Quantum Max Cut on a graph with 6 vertices and 10 edges, with weights

On 6 qubits, hᵢⱼ = (1 − SWAPᵢⱼ)/2 projects on a singlet. Bound the top eigenvalue λ of Σ w hᵢⱼ over the 10 edges:
w = 3 on 2–5, 4–5, 5–6
w = 2 on 1–2, 2–3, 3–5, 4–6
w = 1 on 1–3, 3–4, 3–6

Bounds are rounded outwards (lower ones down, upper ones up). Percentages come from the printed bounds, and the share of λ that the matching achieves is rounded down.

Any state's score bounds λ from below. A maximum cut, {1,3,5} | {2,4,6}, misses 1–3, 3–5, 4–6, and scores 15/2 as a product state. Singlets on the matching 1–3, 2–5, 4–6 leave 1/4 on the other edges, and score 6 + 14/4 = 9.5.

From above, a star of d edges has Σh ≤ (d+1)/2, so the positive parts of 2⟨h⟩ − 1 form a fractional matching. Its dual, yᵢ + yⱼ ≥ w with y = 2 on {5}, 3/2 on {2}, 1 on {4,6} and 1/2 on {1,3}, gives λ ≤ (20 + 6.5)/2 = 13.25.

Squares of Hermitian operators are nonnegative, and expand by h² = h and {hᵢⱼ, hᵢₖ} = (hᵢⱼ + hᵢₖ − hⱼₖ)/2.
  (7 − 4(h₁₂ + h₂₅) − 2h₂₃)² = 49 − 28(h₁₂ + h₂₅) − 16h₂₃ − 4(h₁₃ + h₃₅) − 8h₁₅, weight 9
  (7 − 3(h₂₅ + h₃₅) − 4(h₄₅ + h₅₆))² = 49 − 16.5(h₂₅ + h₃₅) − 20(h₄₅ + h₅₆) − 4.5h₂₃ − 6(h₂₄ + h₂₆ + h₃₄ + h₃₆) − 8h₄₆, weight 24
  (3 − 2(h₁₂ + h₁₃ + h₂₃))² = 9 − 6(h₁₂ + h₁₃ + h₂₃), weight 30
  (3 − 2(h₃₄ + h₃₆ + h₄₆))² = 9 − 6(h₃₄ + h₃₆ + h₄₆), weight 12
  (3 − 2(h₄₅ + h₄₆ + h₅₆))² = 9 − 6(h₄₅ + h₄₆ + h₅₆), weight 28
The weighted sum is ≥ 0, with constant 9×49 + 24×49 + 30×9 + 12×9 + 28×9 = 2247. Dropping non-edges, each coefficient of −h should reach 216w:
  1–2: 9×28 + 30×6 = 432
  1–3: 9×4 + 30×6 = 216
  2–3: 9×16 + 24×4.5 + 30×6 = 432
  2–5: 9×28 + 24×16.5 = 648
  3–4, 3–6: 24×6 + 12×6 = 216
  3–5: 9×4 + 24×16.5 = 432
  4–5, 5–6: 24×20 + 28×6 = 648
  4–6: 24×8 + 12×6 + 28×6 = 432
So λ ≤ 2247/216 < 10.4028.

Diagonalization certifies 10.14133 ≤ λ ≤ 10.14134. Measured from the lower end, the stars are 31% off and these squares 2.6%. At level k of a hierarchy, a semidefinite program finds the best sum of squares of degree-k polynomials in Paulis or swaps:
  Pauli level 1 (11 moments): λ ≤ 12.5451, 24% off
  swap level 1 (38 moments): λ ≤ 10.1510, 0.095% off
  Pauli level 2 (38 moments): λ ≤ 10.14134, <0.001% off
  swap level 2 (47 moments, 0.2 s): λ ≤ 10.14134, <0.001% off

Uncertified ⟨h⟩ at swap level 1 (in brackets, the top eigenstate), for one edge of each symmetry class: 0.81 (0.82) on 1–2, 0.10 (0.02) on 1–3, 0.53 (0.59) on 2–3, 0.57 (0.54) on 2–5, 0.64 (0.70) on 3–4, 0.08 (0.001) on 3–5, 0.67 (0.71) on 4–5, 0.11 (0.00) on 4–6. The relaxation puts 4.003 on the 10 pairs within {2…6}, where a total spin ≥ 1/2 allows (5 − 1)(5 + 3)/8 = 4. That constraint alone gives 10.1509, closing 1% of the gap.

Total spin 3 scores 0. For each lower total spin S, the top eigenvalue, and its bound from swap level 1 with ⟨hS²⟩ = S(S+1)⟨h⟩ imposed:
  S = 2, irrep [5,1], dimension 6 − 1 = 5: x/2 ≈ 7.077, where x⁴ − 32x³ + 348x² − 1492x + 2004 = 0; bound 7.078
  S = 1, irrep [4,2], dimension 15 − 6 = 9: 9.449; bound 9.509
  S = 0, irrep [3,3], dimension 20 − 15 = 5: x/2 ≈ 10.141, where x³ − 44x² + 612x − 2656 = 0; bound 10.142
Only S = 0 has a bound reaching λ.

By the printed squares alone, the matching achieves 9.5/10.4028 ≥ 91.3% of λ.